Saturation field of competing exchange on the star lattice, J = (1, −2)

Spins 1/2 sit on the infinite star lattice (3.12²). Its 2D cell has six sites (A1 to A6), and A6(0,−1) is A6 shifted by (0,−1) cells. Each cell's nine bonds form two symmetry classes:
class 1, J₁ = 1: A1–A2, A1–A3, A2–A3, A4–A5, A4–A6, A5–A6 (making triangles)
class 2, J₂ = −2: A1–A6(0,−1), A2–A4, A3–A5(−1,0) (making dimers)
H = Σ J Sᵢ·Sⱼ − h Σ Sᶻᵢ counts each bond once, with ħ = 1. Bound h*, the least h at which the fully polarized state is a ground state.

Bounds are rounded outwards (lower ones down, upper ones up), and a tiny safety margin can shift even round values. Gaps come from the printed bounds.

Let p₁, p₂ average the singlet projector Π = 1/4 − S·S by class, and n average ν = 1/2 − Sᶻ. A cell's energy exceeds the polarized state's by −6p₁ + 6p₂ + 6hn. Since 0 ≤ Πᵢⱼ ≤ νᵢ + νⱼ, and the antiferromagnetic couplings sum to 2 at A1, h* ≤ 2.

Give a magnon, or one flipped spin, the amplitudes u = −1, 1, 0, 1, 0, −1 on A1, A2, A3, A4, A5, A6 in every cell. A bond's Π is then (Δu)²/2, and by class Σ(Δu)² is 4 × 1² + 2 × 2² = 12 and 0. So h* ≥ 12/(2 × 4) = 3/2 = 1.5.

A search for compact bound states of two, three or four magnons found none that beats one magnon.

Spread the coefficients of −6p₁ + 6p₂ + 6hn over a cluster to make an operator W, perhaps with added terms whose weights cancel over equivalent places. If W ≥ 0, then summing its symmetry copies shows that no state lies below the polarized one, so h* ≤ h. Here is one of 6 clusters tried with tuned weights, the best trade-off of bound and simplicity in its size range:
I, A1 with its three neighbours: A1, A6(0,−1), A2, A3
The table has the best h at which a search by Newton's method certified each, to 0.001, with the number of free weights in brackets.
cluster | sites | equal weights | tuned weights | added pair terms | added three-site terms | gap relative to 1.500 | seconds
I | 4 | 2.001 | 1.501 (3) | 1.501 (5) | 1.501 (6) | 0.067% | 0.2

At h = 1.51, number the sites of I from 1 to 4 and share out these weights evenly:
Π, class 1, total −6: −4 over 1–3, 1–4; −2 over 3–4
Π, class 2, total 6: 6 over 1–2
ν, total 9.06: 3 over 1; 0 over 2; 6.06 over 3, 4
With 1 to 4 flipped spins, W's lowest levels are 0.0059, 0.40, 3.0, 9.1. Interval Cholesky factorization proves W ≥ 0.0059 outside the polarized state, where it vanishes, so h* ≤ 1.51. The table's 1.501 comes from a separate certificate at that h, with the weights tuned to seven decimals.

The best upper bound is the table's entry for I with tuned weights, whose certificate isn't printed. So 1.500 ≤ h* ≤ 1.501. The two sides are only 0.001 apart.